Is there a gap in a chain of 3 species with biased exchange?

Each site of an infinite chain has the states |0⟩, |1⟩, |2⟩, and H = Σhᵢ, where hᵢ acts on 2 consecutive sites as P₁ + P₂ + P₃, with orthogonal projectors on
P₁: |01⟩ − 2|10⟩
P₂: |02⟩ − 2|20⟩
P₃: |12⟩ − 2|21⟩
Bound Δ, the infimum of the positive spectrum over all finite defects and domain walls between zero-energy states.

All bounds are rounded outwards (lower ones down, upper ones up). The percentage after “at least” comes from the printed bounds, and is rounded down.

The moves conserve the counts N(1) and N(2). Up to period 3, the repeating patterns on which no term acts are 0, 1 and 2.

Upper bounds. H maps a finite defect in such patterns only to other shapes and positions of it, and any positive level among these is at least Δ (z is the Bloch phase per step, tried at ±1). A search of hundreds of defects for low levels gave this example:
- …000 1 000… only hops, in steps of 1. On it 5H = 5 − 2z − 2z⁻¹. At z = 1 this is 1/5.

On 3 sites, h₁+h₂ splits the strings on which it acts into connected classes:
001 010 100 (and 5 more with this spectrum): [[1,−2,0], [−2,5,−2], [0,−2,4]]/5, eigenvalues 0, 3/5, 7/5
012 021 102 120 201 210: [[2,−2,−2,0,0,0], [−2,5,0,0,−2,0], [−2,0,5,−2,0,0], [0,0,−2,5,0,−2], [0,−2,0,0,5,−2], [0,0,0,−2,−2,8]]/5, eigenvalues 0, 3/5 (×2), 7/5 (×2), 2

Lower bounds. Let εₘ be the least nonzero level of m consecutive terms with open ends. Terms more than 1 apart commute, so their products are ≥ 0, and ‖h‖ ≤ 1. Squaring the block and adding its translates, as Knabe did, then gives Δ ≥ (mεₘ − 1)/(m − 1). A semidefinite program also finds a γ for which H² − γH splits into positive m-term pieces and positive distant products, so Δ ≥ γ.
m | largest matrix | εₘ ≥ | in the class of | Knabe | unknowns in the program | γ | seconds
2 | 6 | 3/5 | 001 | 1/5 | 3 | 0.200000 | 0.02
3 | 12 | 0.4343 | 0001 | 0.151 | – | not run | <0.01
4 | 30 | 0.3527 | 00001 | 0.136 | – | not run | 0.02
5 | 90 | 0.3071 | 000001 | 0.133 | – | not run | 0.03
6 | 210 | 0.2792 | 0000001 | 0.135 | – | not run | 0.1

A short certificate, checked exactly, is M = {h₁,h₂} + (2/5)h₁ + (2/5)h₂ ≥ 0, with h² = h. The anticommutators have total weight 1 at distance 1, as in H², and farther terms commute and have products ≥ 0. So the translates of M add up to at most H² − (1/5)H, and Δ ≥ 1/5. On each class of connected states on which a term acts, M is
001 010 100 (and 5 more with this spectrum): [[2,−6,4], [−6,18,−12], [4,−12,8]]/25, eigenvalues 0 (×2), 28/25
012 021 102 120 201 210: [[6,−8,−8,4,4,0], [−8,18,4,0,−14,4], [−8,4,18,−14,0,4], [4,0,−14,18,4,−20], [4,−14,0,4,18,−20], [0,4,4,−20,−20,48]]/25, eigenvalues 0 (×3), 28/25 (×2), 14/5

The certificate meets the defect's level, so Δ = 1/5 exactly. The level ε₆ exceeds Δ by at least 39%.